90 bosons on Haldane's sphere at 2l = 17 with Coulomb repulsion

N = 90 bosons share the 18 orbitals of one Landau level on a sphere, a finite shell with l = 17/2. That is one flux quantum above the value 2l = (1/5) N − 2 of the Read–Rezayi ν = 5 state. With n_m the number of pairs of angular momentum 2l − m (m even), and Haldane's pseudopotentials V_m as coefficients,
H = 0.9344 n₀ + 0.3608 n₂ + 0.2714 n₄ + 0.2314 n₆ + 0.2087 n₈ + 0.1945 n₁₀ + 0.1855 n₁₂ + 0.1799 n₁₄ + 0.177 n₁₆.
These are the rounded values for 1/r (in units of e²/εℓ) in the n = 0 Landau level, with r the chord in magnetic lengths ℓ and radius √(17/2). There is no neutralizing background. Bound the ground-state energy E.

Bounds are rounded outwards (lower ones down, upper ones up), and the certificate's constant down. Gaps come from the printed numbers, and the shares of the excess are rounded to sum to 100%.

The 9 numbers n_m ≥ 0 sum to 4005. Spread evenly over the pair states they give 1575.12, the mean energy of all 2.3×10¹⁹ states. The occupations 9 0 0 0 27 0 0 0 0 0 34 0 0 0 0 0 20 0 of the L_z orbitals give E ≤ 1384.85. An unrestricted condensate (0.3 s) gives E ≤ 1391.07. Gaps to the best upper bound are given as shares of the 190.27 gained below that mean.

Minimizing ⟨H⟩ over mean n_m, under conditions that every state obeys, bounds E from below. The rank-k density multipole has the square G_k = 90 + 2 Σ R_k(m) n_m ≥ 0, where the 6j symbol in R_k(m) = 18(−1)^m{17/2 17/2 17−m; 17/2 17/2 k} makes it a polynomial in x = (17 − m)(18 − m)/161.5 − 1: R₁ = x, R₂ = (969 x² + 6 x − 323)/640.
With G₁ alone, the minimum 1015.46 has n₄ = 2217.6 and n₆ = 1787.4, where R₁ ≈ 0.127, −0.183 and G₁ = 0. Dually, with rounded multipliers, every V_m ≥ 0.2550 + 0.1292 R₁, and Σ R_k n_m ≥ −45, so E ≥ 4005·0.2550 − 45·0.1292 ≥ 1015.46.
With G₁ and G₂ alone, the minimum 1125.31 has n₂ ≈ 1444.97, n₄ ≈ 1597.93 and n₁₆ ≈ 962.10, where R₂ ≈ −0.142, −0.479, 0.963 and G₁ = G₂ = 0. Dually, again with rounded multipliers, every V_m ≥ 0.2838 + 0.1799 R₁ + 0.0736 R₂, so E ≥ 4005·0.2838 − 45·0.2535 ≥ 1125.21.
With G₁, …, G₃ alone, the minimum 1261.28 has n₀ ≈ 227.54, n₂ ≈ 1836.56, n₈ = 601.4 and n₁₀ ≈ 1339.50, where R₃ ≈ 0.511, −0.452, 0.454, 0.296 and G₁ = G₂ = G₃ = 0.
With G₁, …, G₄ alone, the minimum 1335.75 has n₀ ≈ 404.10, n₂ ≈ 1361.81, n₆ ≈ 530.27, n₈ ≈ 1314.04 and n₁₆ ≈ 394.77, where R₄ ≈ 0.325, −0.325, 0.283, −0.175, 0.876 and G₁ = G₂ = G₃ = G₄ = 0.
Each row gives the bound, and the multipole that its minimum violates most, both from unrounded n_m.
conditions | E ≥ | gap | worst multipole | time
G_k, k ≤ 1 | 1015.46 | 194% | G₂ = −3665 | <1 ms
G_k, k ≤ 2 | 1125.31 | 136% | G₃ = −3653 | <1 ms
G_k, k ≤ 3 | 1261.28 | 65% | G₄ = −2339 | 1 ms
G_k, k ≤ 4 | 1335.75 | 26% | G₅ = −1264 | 1 ms
G_k, k ≤ 5 | 1349.51 | 19% | G₉ = −118 | 2 ms
G_k, k ≤ 6 | 1349.51 | 19% | G₉ = −118 | 2 ms
G_k, k ≤ 8 | 1349.51 | 19% | G₉ = −118 | 3 ms
G_k, k ≤ 10 | 1349.94 | 18% | all ≥ 0 | 3 ms
Onsager's choice, subtracting the potential's own multipole expansion, gives 1330.51 (gap 29%).

A rounded certificate for the full linear program subtracts
0.1586 G₁ + 0.1254 G₂ + 0.0863 G₃ + 0.0449 G₄ + 0.0181 G₅ + 0.0043 G₉ + 0.0003 G₁₀
from H, leaving the constant −39.411000 and pair energies ≥ 0.346831. So E ≥ 4005·0.346831 − 39.411000 ≥ 1349.64. The best trial state's excess of 35.21 over that sits, by unrounded values, in G₁ (27%), G₂ (25%), G₃ (20%), G₄ (13%), G₉ (8%) and G₅ (6%), with the other 1% in smaller terms. The unrounded certificate, which isn't printed, proves the stronger 1349.94.

In all, 1349.94 ≤ E ≤ 1384.85, with the lower bound from the unrounded certificate.

The mean n_m at each optimum, and the structure factor from all the unrounded n_m (uncertified):
m | x | spread evenly | linear program | best trial
0 | 0.89 | 819.74 | 441.30 | 506.70
2 | 0.49 | 726.05 | 1212.51 | 1053.14
4 | 0.13 | 632.37 | 26.70 | 356.39
6 | −0.18 | 538.68 | 1216.91 | 751.42
8 | −0.44 | 445.00 | 239.82 | 536.73
10 | −0.65 | 351.32 | 151.74 | 222.94
12 | −0.81 | 257.63 | 518.54 | 272.51
14 | −0.93 | 163.95 | 197.48 | 298.86
16 | −0.99 | 70.26 | 0 | 6.32
G_k/90 for k = 1, …, 12, linear program: 0, 0, 0, 0, 0, 1.72, 22.30, 11.92, 0, 0, 3.08, 9.60.
Best trial: 0.67, 0.78, 0.88, 1.17, 1.28, 6.16, 14.39, 5.88, 6.82, 2.80, 4.54, 5.77.

Adding ⟨H⟩ ≤ 1384.85 and extremizing each quantity proves that every ground state has 441.30 ≤ ⟨n₀⟩ ≤ 538.22, 645.19 ≤ ⟨n₂⟩ ≤ 1261.65, ⟨G₇⟩ ≤ 2147.83 and G₁ ≤ 220.1. As L(L + 1) = 80.75 G₁, its angular momentum is L ≤ 132, out of a possible 765.